Temple's inequality for a sech-type well in four-dimensional hyperbolic space

(a) A particle in four-dimensional hyperbolic space of curvature −1 has H = −∇² + V with V = −2 sech²r − 12 sech⁴r (ħ²/2m = 1), where r is the distance from a fixed point. E₀ is its lowest energy. Enclose E₀ from the mean and variance of H in simple states, with a proved bound on the next level.
(b) As in (a), with V = −10 sech²r − 12 sech⁴r.

Bounds are rounded outwards (lower ones down, upper ones up), and energy variances are rounded up. Gaps and percentages come from the rounded numbers as printed.

(a) The ground state has no node, so work among radial states. Here ∇²ψ = ψ″ + 3ψ′ coth r, with weight sinh³r. Put y = sech²r ∈ (0, 1], so that y′ = −2y tanh r, tanh²r = 1 − y and V = −2y − 12y².

Let E₁ be the bottom of the rest of the spectrum in this sector. The Pöschl–Teller potential V₀ = −63y/4 has levels eₙ = 9/4 − (2 − 2n)² for n < 1, and a continuum from 9/4. Since
  V − V₀ = 55y/4 − 12y² = y(55/4 − 12y) ≥ 0
min–max gives E₁ ≥ 9/4.

If E₁ ≥ ρ, then (H − E₀)(H − ρ) ≥ 0, so a state of mean energy η < ρ and variance σ² gives Temple's bounds η − σ²/(ρ − η) ≤ E₀ ≤ η. Take ρ = 9/4.

For ψ = φ = sech³r, Hψ = (10y − 12y²)φ. Averaging over the normalized φ², ⟨yⁿ⁺¹⟩/⟨yⁿ⟩ = (2n + 3)/(2n + 7), so ⟨y⟩ = 3/7, ⟨y²⟩ = 5/21, ⟨y³⟩ = 5/33 and ⟨y⁴⟩ = 15/143. Then
  (ψ, Hψ) = ⟨10y − 12y²⟩ = 30/7 − 20/7 = 10/7
  ‖Hψ‖² = ⟨100y² − 240y³ + 144y⁴⟩ = 500/21 − 400/11 + 2160/143 = 7660/3003
so η = 10/7 and σ² = 7660/3003 − (10/7)² < 0.51. Thus E₀ ≥ 10/7 − 0.51/(9/4 − 10/7) = 3251/4025 > 0.807.

For ψ = (1 + y)φ with φ = (sech r)^(5/2), (H − 1)ψ = (1/4 − y + 43y²/4 − 12y³)φ. Averaging over the normalized φ², ⟨yⁿ⁺¹⟩/⟨yⁿ⟩ = (n + 1)/(n + 3), so ⟨y⟩ = 1/3, ⟨y²⟩ = 1/6, ⟨y³⟩ = 1/10, ⟨y⁴⟩ = 1/15, ⟨y⁵⟩ = 1/21 and ⟨y⁶⟩ = 1/28. Then
  ‖ψ‖² = ⟨1 + 2y + y²⟩ = 1 + 2/3 + 1/6 = 11/6
  (ψ, (H − 1)ψ) = ⟨1/4 − 3y/4 + 39y²/4 − 5y³/4 − 12y⁴⟩ = 1/4 − 1/4 + 13/8 − 1/8 − 4/5 = 7/10
  ‖(H − 1)ψ‖² = ⟨1/16 − y/2 + 51y²/8 − 55y³/2 + 2233y⁴/16 − 258y⁵ + 144y⁶⟩ = 1/16 − 1/6 + 17/16 − 11/4 + 2233/240 − 86/7 + 36/7 = 207/560
so η = 1 + (7/10)/(11/6) = 76/55 and σ² = (207/560)/(11/6) − (21/55)² < 0.0559. Thus E₀ ≥ 76/55 − 0.0559/(9/4 − 76/55) > 1.317.

So 1.317 ≤ E₀ ≤ 1.382, a gap of 7.5% of the binding energy (0.872 below the continuum at 9/4). Numerically (uncertified) E₀ ≈ 1.3780. On the same scale the lower bounds 0.807 and 1.317 miss it by 65% and 7.0%, and the upper bounds 1.429 and 1.382 by 5.8% and 0.46%. Weinstein's η − σ, which is first order in σ, gives only E₀ ≥ 1.145 for the last state.

(b) Put y = sech²r ∈ (0, 1], so that y′ = −2y tanh r, tanh²r = 1 − y and V = −10y − 12y².

The Pöschl–Teller potential V₀ = −208y/9 has levels eₙ = 9/4 − (17/6 − 2n)² for n < 17/12, and a continuum from 9/4. Since
  V − V₀ = 118y/9 − 12y² = y(118/9 − 12y) ≥ 0
min–max gives E₁ ≥ 14/9.

Take ρ = 14/9.

For ψ = φ = (sech r)^(9/2), (H + 27/4)ψ = (59y/4 − 12y²)φ. Averaging over the normalized φ², ⟨yⁿ⁺¹⟩/⟨yⁿ⟩ = (n + 3)/(n + 5), so ⟨y⟩ = 3/5, ⟨y²⟩ = 2/5, ⟨y³⟩ = 2/7 and ⟨y⁴⟩ = 3/14. Then
  (ψ, (H + 27/4)ψ) = ⟨59y/4 − 12y²⟩ = 177/20 − 24/5 = 81/20
  ‖(H + 27/4)ψ‖² = ⟨3481y²/16 − 354y³ + 144y⁴⟩ = 3481/40 − 708/7 + 216/7 = 4687/280
so η = −27/4 + 81/20 = −27/10 and σ² = 4687/280 − (81/20)² = 943/2800. Thus E₀ ≥ −27/10 − (943/2800)/(14/9 + 27/10) > −2.7792.

For ψ = (1 + 3y/2)φ with φ = (sech r)^(7/2), (H + 3)ψ = (5/4 − 83y/8 + 213y²/8 − 18y³)φ. Averaging over the normalized φ², ⟨yⁿ⁺¹⟩/⟨yⁿ⟩ = (n + 2)/(n + 4), so ⟨y⟩ = 1/2, ⟨y²⟩ = 3/10, ⟨y³⟩ = 1/5, ⟨y⁴⟩ = 1/7, ⟨y⁵⟩ = 3/28 and ⟨y⁶⟩ = 1/12. Then
  ‖ψ‖² = ⟨1 + 3y + 9y²/4⟩ = 1 + 3/2 + 27/40 = 127/40
  (ψ, (H + 3)ψ) = ⟨5/4 − 17y/2 + 177y²/16 + 351y³/16 − 27y⁴⟩ = 5/4 − 17/4 + 531/160 + 351/80 − 27/7 = 951/1120
  ‖(H + 3)ψ‖² = ⟨25/16 − 415y/16 + 11149y²/64 − 19119y³/32 + 69273y⁴/64 − 1917y⁵/2 + 324y⁶⟩ = 25/16 − 415/32 + 33447/640 − 19119/160 + 69273/448 − 5751/56 + 27 = 1307/4480
so η = −3 + (951/1120)/(127/40) = −9717/3556 and σ² = (1307/4480)/(127/40) − (951/3556)² < 0.0204. Thus E₀ ≥ −9717/3556 − 0.0204/(14/9 + 9717/3556) > −2.7374.

So −2.7374 ≤ E₀ ≤ −2.7325, a gap of 0.098% of the binding energy (4.98 below the continuum at 9/4). Numerically (uncertified) E₀ ≈ −2.73361. On the same scale the lower bounds −2.7792 and −2.7374 miss it by 0.92% and 0.076%, and the upper bounds −2.7000 and −2.7325 by 0.67% and 0.022%. Weinstein's η − σ, which is first order in σ, gives only E₀ ≥ −2.8754 for the last state.